Band minimum with Raman-type spin–orbit coupling, in a hexagonal lattice with plane group p31m

A spin-½ particle in the infinite plane has H = p² + 0.8 p₁σy + 0.4 σz + V, where p₁ and p₂ are the components of −i∇ along ∇x and across it (on the side of ∇y), and

V = −C₁ + 0.3 C₂
C₁ = cos 2x + cos 2y + cos(2x − 2y)
C₂ = sin(3x − 2y) + sin(3x − y) − sin(2x − 3y) − sin(2x + y) − sin(x − 3y) − sin(x + 2y)

The coordinates are the phases bᵢ·r of the cell's reciprocal basis, so ∇² = ∂x² + ∂x∂y + ∂y², with energies in units of ħ²b₁²/2m. Reciprocal vectors G = (h, j) have integer entries, and |G|² = h² + hj + j². Bound its least energy E₁ over all Bloch vectors. Γ is the point k = 0.

Bounds are rounded outwards (lower ones down, upper ones up), and squared distances are rounded up. Percentages come from the printed numbers.

Term by term V ≥ −(1×3 + 0.3×6) = −4.8, and subdividing the cell proves V ≥ v = −3.31. First bound E₀, the least energy of p² + V, whose eigenfunction is positive and so fully symmetric.

function | t = p² | mean square
f₁ = 1 | 0 | 1
f₂ = sin(2x − y) − sin(x − 2y) − sin(x + y) | 3 | 3/2
f₃ = cos 2x + cos 2y + cos(2x − 2y) | 4 | 3/2
f₄ = sin(3x − 2y) + sin(3x − y) − sin(2x − 3y) − sin(2x + y) − sin(x − 3y) − sin(x + 2y) | 7 | 3
f₅ = cos(4x − 2y) + cos(2x − 4y) + cos(2x + 2y) | 12 | 3/2
f₆ = sin(4x − 3y) + sin(4x − y) − sin(3x − 4y) − sin(3x + y) − sin(x − 4y) − sin(x + 3y) | 13 | 3
f₇ = cos 4x + cos 4y + cos(4x − 4y) | 16 | 3/2
f₈ = sin(5x − 3y) + sin(5x − 2y) − sin(3x − 5y) − sin(3x + 2y) − sin(2x − 5y) − sin(2x + 3y) | 19 | 3
f₉ = sin(5x − 4y) + sin(5x − y) − sin(4x − 5y) − sin(4x + y) − sin(x − 5y) − sin(x + 4y) | 21 | 3

C₁f₁ = f₃
C₂f₁ = f₄
Vf₁ = −f₃ + 0.3 f₄
C₁f₃ = (3/2) f₁ + f₃ + f₅ + (1/2) f₇
C₂f₃ = −f₂ − (1/2) f₆ + (1/2) f₈ + (1/2) f₉
Vf₃ = −1.5 f₁ − 0.3 f₂ − f₃ − f₅ − 0.15 f₆ − 0.5 f₇ + 0.15 f₈ + 0.15 f₉

Orthogonal to f₁ and f₃, p² + V ≥ t + v ≥ 1 − 3.31 = −2.31. So E = −2.311 is a lower bound if the Schur complement of p² + V − E on f₁ and f₃ is nonnegative. Each other function lowers that by at most the product of its couplings over t + v − E, which leaves [[a, b], [b, c]], with
a = 2.311 − 0.27/6.001 ≥ 2.266
c = 7.9665 − 0.135/2.001 − 1.5/11.001 − 0.0675/12.001 − 0.375/15.001 − 0.0675/18.001 − 0.0675/20.001 ≥ 7.7249
b = −1.5
As a > 0 and ac ≥ b², E₀ ≥ −2.311. From above, f₁ + u f₃ has energy (−3 u + 4.5 u²)/(1 + 1.5 u²), and u = 0.29 gives E₀ ≤ −0.436. More functions give −0.4888 ≤ E₀ ≤ −0.4887.

Without V the least energy is min [p² − √(0.64 p² + 0.16)] = −0.4, so E₁ ≥ −3.710. Multiplying the minimizing spinor plane wave by that eigenfunction gives E₁ ≤ E₀ − 0.4 ≤ −0.888. Completing squares, H = (p₁ + 0.4σy)² + p₂² − 0.16 + 0.4σz + V. A gauge field, even a matrix one, can't bring the kinetic energy below that of the spinor's modulus, so this diamagnetic inequality gives E₁ ≥ E₀ − 0.16 − 0.4 ≥ −1.049. Or give a share s of p² to the spin terms and the rest to V, and add the two parts' least energies. These rows include the best of s = 0.1, 0.2, …, 0.9:

s | spin part ≥ | lattice part ≥ | E₁ ≥
0.1 | −1.625 | −0.548 | −2.173
0.3 | −0.609 | −0.710 | −1.319
0.5 | −0.445 | −0.973 | −1.418

V's symmetries that keep the two axes, with the spin turned to match and time reversed for each reflection, leave 1/2 of the zone, a polygon with corners M = (1/2, 0), M′ = (−1/2, 0), K = (1/3, 1/3), K′ = (−1/3, 2/3) and K′′ = (−2/3, 1/3). Keep 218 spinor waves, and use H ≥ p² − 0.8 |p| − 3.71 on the rest, with |p| ≥ |G| − max |k|, in a Schur complement at energy 0.4, to get a lower matrix. Cut the domain into cells, and let μ be the lower matrix's least eigenvalue at k, which is at most the lowest band there. For any point c, μ − |k − c|² is concave in k, so its least value at the corners bounds the whole cell. With rounded entries, eight triangles give E₁ ≥ −0.966:

corners | μ there | c | squared distance to c | least difference
(−1/12, 1/6), M′, K′′ | −0.914, −0.866, −0.813 | (−0.25, 0.1) | 0.044, 0.098, 0.131 | −0.964
(−1/12, 1/6), K′, K′′ | −0.914, −0.813, −0.813 | (−0.28, 0.28) | 0.030, 0.132, 0.132 | −0.945
(0, 0), M′, (−1/12, 1/6) | −0.928, −0.866, −0.914 | (−0.2, 0.03) | 0.035, 0.100, 0.049 | −0.966
(1/12, 1/3), K′, (−1/12, 1/6) | −0.858, −0.813, −0.914 | (−0.14, 0.28) | 0.065, 0.113, 0.010 | −0.926
(1/12, 1/3), K, K′ | −0.858, −0.813, −0.813 | (0, 0.5) | 0.021, 0.084, 0.084 | −0.897
M, (0, 0), (−1/12, 1/6) | −0.866, −0.928, −0.914 | (0.17, 0.03) | 0.100, 0.035, 0.049 | −0.966
M, (1/12, 1/3), (−1/12, 1/6) | −0.866, −0.858, −0.914 | (0.16, 0.1) | 0.092, 0.043, 0.048 | −0.962
M, K, (1/12, 1/3) | −0.866, −0.813, −0.858 | (0.3, 0.16) | 0.034, 0.037, 0.040 | −0.900

Ritz's value at Γ gives E₁ ≤ −0.927432. The slack is the distance to the best upper bound, as a share of E₀ − E₁ ≈ 0.439. Now bisect the worst cell repeatedly, each half keeping its parent's bound if that is better. Here the corner values and distances aren't rounded.

method | E₁ ≥ | slack | time
diamagnetic | −1.049 | 28% | –
sharing, s = 0.3 | −1.319 | 89% | –
three triangles | −1.119 | 44% | 0.1 s
eight triangles | −0.964 | 8.3% | 0.5 s
30 triangles | −0.9299 | 0.56% | 2.0 s
120 triangles | −0.927468 | 0.0082% | 7.7 s

So −0.927468 ≤ E₁ ≤ −0.927432. The spin terms gain between 1.09 and 1.10 times what they do without V. At other couplings:

spin–orbit terms times | E₀ − E₁ | without V | a near-best k
0.5 | [0.409, 0.410] | 0.400 | (0, 0)
1 | [0.438, 0.439] | 0.400 | (0, 0)
1.5 | [0.535, 0.536] | 0.471 | (0.50, 0)